Onsager's bound for 18 ions in a round harmonic trap

18 classical point ions move in three dimensions: 10 of kind A (charge q = 1, stiffness s = 1), 2 of kind B (charge q = 1, stiffness s = 3) and 6 of kind C (charge q = 2, stiffness s = 8). A pair at distance r has the energy qq′/r, and the trap gives each particle qsρ²/2, where ρ is its distance from the centre. Enclose the lowest energy E₀.

Bounds are rounded outwards (lower ones down, upper ones up). Percentage gaps come from the printed bounds.

Onsager's idea is to smear each charge over a ball of radius a. By Newton's theorem that can only lower the repulsions, and it adds the self-energy 3q²/(5a). The result is a charged fluid, whose energy is convex in its density, so it can't lie below the fluid's equilibrium.

The fluid. A layer that encloses the charge y balances at ρ³ = y/s, and adds (3/2)(sy²)^(1/3) per unit charge, whose integral is 0.9(sy⁵)^(1/3). Stiffer kinds lie inside, with empty gaps between them.
kind | y | ρ | energy
C | 0 to 12 | 0 to 1.145 | 113.216
B | 12 to 14 | 1.587 to 1.671 | 23.916
A | 14 to 24 | 2.41 to 2.884 | 106.529
The total is 243.661.

Smearing also raises a particle's trap energy by (3/10)qsa². The two costs are least at a³ = q/s, when the ball has the fluid's density, and then total 0.9q²/a. The table uses the unrounded a.
kind | a | cost each | cost in all
A | 1 | 0.9 | 9.000
B | 0.6934 | 1.29802 | 2.596
C | 0.63 | 5.71464 | 34.288
Subtracting 45.884 gives E₀ ≥ 197.77.

The best of 300 numerical descents gives 197.77 ≤ E₀ ≤ 202.69. Its particles lie at these ρ:
kind | fluid | crystal | 2a | median distance to the nearest particle of any kind
A | 2.41–2.88 | 10 at 2.54–2.59 | 2.00 | 1.98
B | 1.59–1.67 | 2 at 1.59 | 1.39 | 1.35
C | 0.00–1.14 | 6 at 0.73–0.78 | 1.26 | 1.03

Overlapping balls account for 1.6% of the gap (uncertified, from unrounded values): 12 CC pairs within 1.26, the closest at 1.03. The rest is the smeared crystal's energy above the fluid's. Relative to the correlation energy, 40.97, by which the crystal undercuts the 243.661 of the fluid, the gap is 12%. Other shapes, each at its best size, do no better:
smearing | lower bound | gap
hollow spheres | 195.48 | 18%
Gaussian clouds | 196.22 | 16%
balls of one radius, 0.685 | 196.36 | 15%

By the virial theorem the trap holds a third of E₀, so in any ground state its energy is between 65.92 and 67.57.